The scattering parameter of the hard sphere with a van der Waals tail in two dimensions, |m| = 1, bounded by its Born series

In the continuum in two dimensions, H = −∇² + g v(r) (ħ = 1, mass ½), with v(r) = 1/r⁶ outside a hard core at r = 1, where the wavefunction vanishes. At zero energy and |m| = 1 the radial function R approaches r − a/r. How tightly do N Born terms confine a at g = −23 and g = 500, and what changes with v divided by r²?

Bounds are rounded outwards (lower ones down, upper ones up), as is the limit on the eigenvalues x, but coefficients in formulas go to the nearest. Percentages, except shares of μ, come from the printed numbers.

Expand r R = Σ(−g)ⁿfₙ from the free solution f₀ = r² − 1. Later orders are bounded and solve −fₙ₊₁″ + fₙ₊₁′/r = v fₙ with fₙ₊₁(1) = 0. Then a = 1 + m₀g − m₁g² + m₂g³ − …, with mₙ = fₙ₊₁(∞).

v f₀ = 1/r⁴ − 1/r⁶
f₁ = 1/12 − 1/(8r²) + 1/(24r⁴)
m₀ = 1/12 ≈ 0.08333333
v f₁ = 1/(12r⁶) − 1/(8r⁸) + 1/(24r¹⁰)
f₂ = 1/720 − 1/(288r⁴) + 1/(384r⁶) − 1/(1920r⁸)
m₁ = 1/720 ≈ 0.001388889
v f₂ = 1/(720r⁶) − 1/(288r¹⁰) + 1/(384r¹²) − 1/(1920r¹⁴)
f₃ = 1/30240 − 1/(17280r⁴) + 1/(23040r⁸) − 1/(46080r¹⁰) + 1/(322560r¹²)
m₂ = 1/30240 ≈ 0.00003306878
v f₃ = 1/(30240r⁶) − 1/(17280r¹⁰) + 1/(23040r¹⁴) − 1/(46080r¹⁶) + 1/(322560r¹⁸)
f₄ = 1/1209600 − 1/(725760r⁴) + 1/(1382400r⁸) − 1/(3870720r¹²) + 1/(10321920r¹⁴) − 1/(92897280r¹⁶)
m₃ = 1/1209600 ≈ 8.267196×10⁻⁷
m₄ = 1/47900160, m₅ = 691/1307674368000, m₆ = 1/74724249600

These are moments of a positive measure μ on the eigenvalues x of the Birman–Schwinger kernel K = √v (−∇²)⁻¹ √v, and a − 1 = ∫ g dμ/(1 + gx). Here Tr K = 1/24 ≈ 0.041667 and Tr K² = 1/1440 ≈ 0.00069444, which exceeds each x², so 0 < x < 1/37. For g > −37, Jensen's inequality for dμ shows that 1 + (g/12)/(1 + g/60) is below a for repulsion and above it for attraction. For x dμ it gives a ≤ 1 + g/12 − (g²/720)/(1 + g/42). For (1 − 37x)dμ, whose mean is (m₁ − 37m₂)/(m₀ − 37m₁) = 5/966, it gives a ≥ 1 + (3703g/93720)/(1 + 5g/966) + (1369g/31240)/(1 + g/37). With m₀m₂ − m₁² = 1/1209600, m₀m₃ − m₁m₂ = 1/43545600 and m₁m₃ − m₂² = 1/18289152000, the two-point Gauss rule sharpens the first formula to 1 + (g/12 + g²/1080)/(1 + g/36 + g²/15120). Decimals are shown rounded, while these formulas, the Born sums and the bounds use unrounded ones. The tables use such rules for N moments, fixing nodes at the ends of the range as needed (Radau, Lobatto), and gaps are relative to a − 1 as found by direct integration.

At g = −23 the sector has no bound state, since 23 < 37:
N | Born sum | lower | upper | gap
1 | −0.9167 | −4.07 | −0.91 | 88%
2 | −1.651 | −2.86 | −2.10 | 21%
3 | −2.054 | −2.696 | −2.540 | 4.3%
4 | −2.285 | −2.640 | −2.6022 | 1.0%
5 | −2.419 | −2.6120 | −2.60663 | 0.15%
6 | −2.498 | −2.60713 | −2.6068354 | 0.0082%
Direct integration (uncertified) gives −2.6068419, so the four-term sum misses by 8.9% and the Gauss rule by 0.13%.

At g = 500 the series diverges, its radius being below m₀/m₁ ≈ 60.00:
N | Born sum | lower | upper | gap
1 | 42.67 | 3.8 | 42.7 | 382%
2 | −304.6 | 5.4 | 18.8 | 132%
3 | 3829 | 8.0 | 15.8 | 77%
4 | −47840 | 9.6 | 14.3 | 46%
5 | 604600 | 9.9 | 11.77 | 18%
6 | −7652000 | 11.00 | 11.68 | 6.7%
7 | 9.690×10⁷ | 11.02 | 11.227 | 2.0%
Direct integration (uncertified) gives 11.180, so the upper bound has 66% of the slack at N = 4.

With v divided by r²:
v f₀ = 1/r⁶ − 1/r⁸
f₁ = 1/48 − 1/(24r⁴) + 1/(48r⁶)
m₀ = 1/48 ≈ 0.02083333
v f₁ = 1/(48r⁸) − 1/(24r¹²) + 1/(48r¹⁴)
f₂ = 17/80640 − 1/(2304r⁶) + 1/(2880r¹⁰) − 1/(8064r¹²)
m₁ = 17/80640 ≈ 0.0002108135
v f₂ = 17/(80640r⁸) − 1/(2304r¹⁴) + 1/(2880r¹⁸) − 1/(8064r²⁰)
f₃ = 31/11612160 − 17/(3870720r⁶) + 1/(387072r¹²) − 1/(829440r¹⁶) + 1/(2903040r¹⁸)
m₂ = 31/11612160 ≈ 2.669615×10⁻⁶
m₃ ≈ 3.491946×10⁻⁸
Now Tr K = 1/48 ≈ 0.020833 and Tr K² = 1/5376 ≈ 0.00018601, so 0 < x < 1/73. For g > −73, 1 + 0.00692291g/(1 + 185g/63216) + 0.0139104g/(1 + g/73) ≤ a ≤ 1 + g/48 − (17g²/80640)/(1 + 31g/2448). At g = −23 that is 0.36217 ≤ a ≤ 0.36349, around the integrated 0.362813, a gap of 0.21% instead of 4.3%. The Gauss rule 1 + (g/48 + 0.0000962388g²)/(1 + 11027g/748176 + 0.0000209982g²) gives a ≤ 0.362830. Numerically, the largest x is 1/75.83 instead of 1/39.48, and its share of μ 73% instead of 61%.